Finite-size gap criteria for a 5-state chain with a matrix-product ground state

On an infinite chain with the states |0⟩, |1⟩, |2⟩, |3⟩, |4⟩, Ω has amplitudes ⋯A(s₁)A(s₂)⋯, where
A(0) = [[1,0,0], [0,−1,0], [0,0,2]]
A(1) = [[0,0,1], [1,0,0], [0,1,0]]
A(2) = [[1,0,0], [0,−2,0], [0,0,−1]]
A(3) = [[0,1,0], [0,0,1], [1,0,0]]
A(4) = [[2,0,0], [0,−1,0], [0,0,−1]]
In H = Σhᵢ, each h projects 2 adjacent sites on the kernel of their density matrix in Ω. Bound the bulk gap Δ.

All bounds are rounded outwards (lower ones down, upper ones up). The factor after “at least” comes from the printed bounds, and is rounded down.

The entries of A(s₁)A(s₂) give the 2-site states that occur in Ω:
(1,1): |00⟩ + |02⟩ + 2|04⟩ + |13⟩ + |20⟩ + |22⟩ + 2|24⟩ + |31⟩ + 2|40⟩ + 2|42⟩ + 4|44⟩
(1,2): |03⟩ + |11⟩ + |23⟩ − |30⟩ − 2|32⟩ − |34⟩ + 2|43⟩
(1,3): |01⟩ + 2|10⟩ − |12⟩ − |14⟩ + |21⟩ + |33⟩ + 2|41⟩
(2,1): −|01⟩ + |10⟩ + |12⟩ + 2|14⟩ − 2|21⟩ + |33⟩ − |41⟩
(2,2): |00⟩ + 2|02⟩ + |04⟩ + |13⟩ + 2|20⟩ + 4|22⟩ + 2|24⟩ + |31⟩ + |40⟩ + 2|42⟩ + |44⟩
(2,3): −|03⟩ + |11⟩ − 2|23⟩ + 2|30⟩ − |32⟩ − |34⟩ − |43⟩
(3,1): 2|03⟩ + |11⟩ − |23⟩ + |30⟩ + |32⟩ + 2|34⟩ − |43⟩
(3,2): 2|01⟩ − |10⟩ − 2|12⟩ − |14⟩ − |21⟩ + |33⟩ − |41⟩
(3,3): 4|00⟩ − 2|02⟩ − 2|04⟩ + |13⟩ − 2|20⟩ + |22⟩ + |24⟩ + |31⟩ − 2|40⟩ + |42⟩ + |44⟩
They span 9 of 25 dimensions. Products of length 2 span all 3×3 matrices and 3 sites have exactly 9 zero-energy states. So on any longer stretch those differ only by their end indices, and Ω is the infinite chain's only one. The range of h is the orthogonal complement, spanned by these vectors:
|02⟩ − |20⟩; |04⟩ − |40⟩; |13⟩ − |31⟩; |24⟩ − |42⟩; |00⟩ + |02⟩ − |04⟩ − |13⟩ + |20⟩ − |22⟩ + |24⟩ − |31⟩; |00⟩ + |04⟩ − |13⟩ − |20⟩ + |22⟩ − |24⟩ + |40⟩ − |42⟩; |22⟩ − 2|24⟩ + |31⟩ − |42⟩ + |44⟩; |00⟩ + |02⟩ + |04⟩ + 2|13⟩ − |22⟩ − |24⟩ + |31⟩ − |44⟩
|01⟩ + |12⟩; |01⟩ + |10⟩ − |21⟩ − 2|33⟩; |10⟩ − |12⟩ + |14⟩ + 2|21⟩ − 2|41⟩; |01⟩ − |10⟩ − |12⟩ + 3|14⟩ + |21⟩ + |41⟩
|23⟩ + |30⟩; |03⟩ − 2|11⟩ − |23⟩ − |32⟩; |03⟩ − |23⟩ + 2|32⟩ − 2|34⟩ + |43⟩; |03⟩ + |23⟩ − |30⟩ − |32⟩ − |34⟩ − 3|43⟩

H² is H plus anticommutators, and only those of overlapping terms can be negative. Projectors obey {h₁,h₂} ≥ −c(h₁ + h₂), where c² is the largest eigenvalue x < 1 of h₁h₂. Its distinct blocks with such an x above 0:
On the 47 states connected to |000⟩ h₁ and h₂ have ranks 32 and 32; x = 0.775
On the 39 states connected to |001⟩ h₁ and h₂ have ranks 24 and 24; x = 0.748
So c ≤ 0.881: H² ≥ (1 − 2c)H has coefficient −0.762 and fails.

Finite-size criteria. Let εₘ be the least nonzero level of m consecutive terms. Here ε₃ ≥ 0.1101, so for weights wⱼ the translates of (Σwⱼhⱼ)² sum to at least ε₃(Σwⱼ)²H/3, by Cauchy–Schwarz. That sum counts the products of terms n apart with weight qₙ = Σwⱼwⱼ₊ₙ. Compared with q₁H², it lacks only products of commuting terms, which are ≥ 0, and h² = h bounds its excess.
Knabe's flat weights: w = (1, 1, 1), q = (3, 2, 1), so 2H² + H ≥ (3²/3)·0.1101H, which is empty unless ε₃ > 1/3.
Gosset and Mozgunov's j(m + 1 − j): w = (3, 4, 3), q = (34, 24, 9), so 24H² + 10H ≥ (10²/3)·0.1101H, which is empty unless ε₃ > 3/10.

The transfer map E(X) = ΣA(s)XA(s)ᵀ is [[6,1,1], [1,6,1], [1,1,6]] on X₁₁,X₂₂,X₃₃ and [[−5,1,1], [1,1,1], [1,1,−1]] on X₁₂,X₂₃,X₃₁ (likewise transposed). From (x − 5)²(x − 8)(x³ + 5x² − 4x − 12)² = 0 its top eigenvalue is λ = 8, with left eigenvector L = diag(1, 1, 1) and right R = diag(1, 1, 1). The next in modulus is −5.33, so the correlation length is 2.46.

One site has density matrix [[6,0,1,0,1], [0,3,0,0,0], [1,0,6,0,5], [0,0,0,3,0], [1,0,5,0,6]]/24. A single mode Σₓe^(ikx)(Oₓ − ⟨O⟩)Ω is orthogonal to Ω, so Δ is at most its energy f/S, where f and S are the Fourier sums over all x of ⟨O₀†HOₓ⟩ and of the connected Cₓ = ⟨O₀†Oₓ⟩. The 9 best distinct bounds from the |s⟩⟨t|, with k the best multiple of π/2 or π/3 for each O:
O | ⟨O⟩ | C₀, C₁, C₂ | f | k | S | Δ ≤
|0⟩⟨4| | 1/24 | 143/576, 13/288, 65/2304 | 0.337 − 0.00965 cos k | 0 | 845/1728 | 0.670
|1⟩⟨2| | 0 | 1/4, −1/192, 3/256 | 0.2384 + 0.05468 cos k | π | 111/344 | 0.570
|1⟩⟨4| | 0 | 1/4, −1/64, 1/96 | 0.2386 + 0.04442 cos k | π | 44/129 | 0.570
|2⟩⟨0| | 1/24 | 143/576, 13/288, 65/2304 | 0.3295 − 0.02254 cos k | 0 | 845/1728 | 0.628
|2⟩⟨1| | 0 | 1/8, −1/192, 3/256 | 0.1382 + 0.02031 cos k | π | 17/86 | 0.597
|2⟩⟨2| | 1/4 | 3/16, 1/32, 5/256 | 0.2224 − 0.03585 cos k | 0 | 17/48 | 0.527
|4⟩⟨0| | 1/24 | 143/576, 13/288, 65/2304 | 0.335 − 0.0263 cos k | 0 | 845/1728 | 0.632
|4⟩⟨1| | 0 | 1/8, −1/64, 1/96 | 0.140856 + 0.0137986 cos k | π | 223/1032 | 0.588
|4⟩⟨4| | 1/4 | 3/16, 1/32, 5/256 | 0.2278 − 0.04517 cos k | 0 | 17/48 | 0.516
Optimizing a plane wave of one tensor B that replaces the A's on 1, 2, 3 sites (36, 180, 900 parameters, 4 s) gives Δ ≤ 0.0602, 0.0488, 0.0465 at k = π, 0, 0.

The lower bounds from each length follow, but no length makes a finite-size criterion positive. A semidefinite program also looks for a γ for which H² − γH splits into positive m-term pieces and positive distant products, so Δ ≥ γ.
m | largest matrix | εₘ ≥ | unknowns in the program | γ | seconds
2 | 47 | 0.1198 | 56 | fails (≈ −0.65) | 0.04
3 | 219 | 0.1101 | 2322 | fails (≈ −0.036) | 4

So Δ ≤ 0.0465, and none of these lower bounds is positive. The level ε₃ exceeds Δ by a factor of at least 2.3.